The vertical singlet–triplet gap of malonaldehyde enol, by partitioning

Malonaldehyde enol, C₃H₄O₂, has the SMILES O/C=C\C=O, whose order numbers its heavy atoms. It is held planar, with these (y, z) in Å: O1 (1.24, 1.24), C2 (−0.08, 1.16), C3 (−0.78, −0.01), C4 (−0.06, −1.26), O5 (1.18, −1.35), H on O1 (1.58, 0.29). The other hydrogens lie on the outer bisectors, with C–H = 1.09 Å. Ĥ is the Coulomb Hamiltonian of 6 π electrons (32 more are frozen) in 5 orbitals: π₁² π₂² π₃² of Hartree–Fock (RHF) in cc-pVDZ, and the 2 virtual π combinations closest to the STO-3G space. Its rounded integrals define a finite-basis problem, not the continuum one. Energies are in mEh, with totals counted from E(RHF) = −265.654 Eh. The Fock levels are π₁ −599 (59% on O1), π₂ −532 (52% on O5), π₃ −361 (53% on C3), π₄ 168 (37% on C2) and π₅ 351 (34% on C3). Percentages are uncertified weights of orbitals on atoms and, below, of vectors in excitations i → a of the RHF determinant (only the largest are listed). The active orbitals are then relaxed to minimize the mean energy of the two states below (CASSCF), and keep their names.

Bound G = E(triplet) − E(singlet) between the lowest states of each spin in these orbitals (labels in Cs), from growing sets of perturbatively selected configurations. Bounds are rounded outwards. Widths are taken from the printed bounds; other table entries, intermediate steps and diagnostics use unrounded values.

As an exception, the bounds on G come from the printed bounds on the two energies. The Ritz bound U is rounded up.

Each set starts from the heaviest configuration in its spin's lowest state, as found by an untimed diagonalization. The kept configurations give a Ritz bound U, with residual r. Replacing Ĥ's block among the others by anything smaller gives a lower bound, as a small Schur complement. Two choices are a flat floor q, and a scaled diagonal U + κ(D − U), with D each configuration's mean energy. The best q and κ are found from that whole block, and proved by Cholesky factorizations. For small r, the scaled bound is usually about U − e₂/κ, where e₂ = Σr²/(D − U) is the second-order correction.

The singlet (50 ¹A′ states) starts from RHF's occupations. Its largest second-order terms are 7.41 (π₃² → π₄²), 7.39 (π₂² → π₄²) and 5.62 (π₃² → π₅²). With a residual norm of 201.33 and q = 208, the flat bound is 105.63 − √(102.37² + 201.33²) ≈ −120.3.
kept | ms | U | ‖r‖ | q | flat bound | e₂ | κ | scaled bound | state that limits κ
1 | 3 | 3.3 | 201 | 208 | −120.3 | 42.4 | 0.40 | −82.3 | 24% π₂ π₃ → π₄²
2 | 2 | −4.0 | 190 | 211 | −114.9 | 34.8 | 0.45 | −71.4 | 27% π₂ π₃ → π₄²
5 | 2 | −16.4 | 159 | 217 | −98.9 | 22.7 | 0.49 | −59.9 | 33% π₃ → π₄
9 | 2 | −28.6 | 124 | 221 | −93.7 | 14.5 | 0.54 | −57.7 | 37% π₃ → π₄
16 | 2 | −40.5 | 82.2 | 436 | −56.8 | 4.94 | 0.63 | −49.2 | 23% π₁² → π₄²
22 | 2 | −44.1 | 54.1 | 441 | −51.2 | 1.89 | 0.68 | −47.2 | 21% π₁ π₂ π₃ → π₄² π₅
With 16 kept, the scaled bound is 2.7 under the uncertified −46.543, and the flat one 10. Plain U − e₂ is no bound: with 1 kept it gives −39.1, above that −46.543.

The triplet (45 ³A′ states) starts from π₃ → π₄. Its largest second-order terms are 27.5 (π₃ → π₅), 7.36 (π₂ → π₅) and 4.00 (π₂ π₃ → π₄²). With a residual norm of 175.23 and q = 206, the flat bound is 183.08 − √(22.92² + 175.23²) ≈ 6.3.
kept | ms | U | ‖r‖ | q | flat bound | e₂ | κ | scaled bound | state that limits κ
1 | 1 | 160.2 | 175 | 206 | 6.3 | 64.7 | 0.21 | 36.9 | 64% π₂ → π₄
2 | 1 | 135.5 | 170 | 223 | 0.9 | 36.6 | 0.34 | 54.6 | 68% π₂ → π₄
6 | 2 | 127.3 | 155 | 261 | 20.3 | 26.8 | 0.51 | 79.5 | 63% π₂ → π₄
8 | 2 | 120.1 | 142 | 343 | 47.8 | 21.9 | 0.55 | 82.2 | 48% π₁ → π₄
15 | 2 | 104.2 | 92.8 | 381 | 71.6 | 8.07 | 0.64 | 90.6 | 20% π₁² → π₄ π₅
22 | 2 | 98.6 | 53.7 | 384 | 85.2 | 2.94 | 0.66 | 93.5 | 20% π₁ π₃ → π₄²
With 15 kept, the scaled bound is 4.4 under the uncertified 95.036, and the flat one 23. Plain U − e₂ is no bound: with 1 kept it gives 95.5, above that 95.036. Ignoring the signs outside the kept 15, as Gershgorin's discs do, would cut κ from 0.64 to 0.17.

Row by row, with the better lower bound, G lies in [33.6, 242.5], [58.6, 206.9], [95.9, 187.2], [110.8, 177.8], [131.1, 153.4] and [137.6, 145.8]. The last is [3.74, 3.97] eV, with a width of 5.8% of the uncertified |G| = 141.6 mEh. In this space the singlet is lower, as row 1 is the first to show.

Varying O1–C2 (moving its two sides rigidly), with new orbitals and about 45% kept:
O1–C2 | singlet | energy | triplet | energy | G
1.20 Å | ¹A′, 94% RHF's occupations | [−30.2, −28.3] | ³A′, 86% π₃ → π₄ | [118.2, 120.6] | [146.5, 150.8]
1.32 Å | ¹A′, 93% RHF's occupations | [−47.2, −44.1] | ³A′, 84% π₃ → π₄ | [93.5, 98.6] | [137.6, 145.8]
1.50 Å | ¹A′, 92% RHF's occupations | [−25.9, −21.5] | ³A′, 81% π₃ → π₄ | [108.0, 121.8] | [129.5, 147.7]
1.60 Å | ¹A′, 91% RHF's occupations | [−4.7, 1.6] | ³A′, 80% π₃ → π₄ | [128.6, 139.4] | [127.0, 144.1]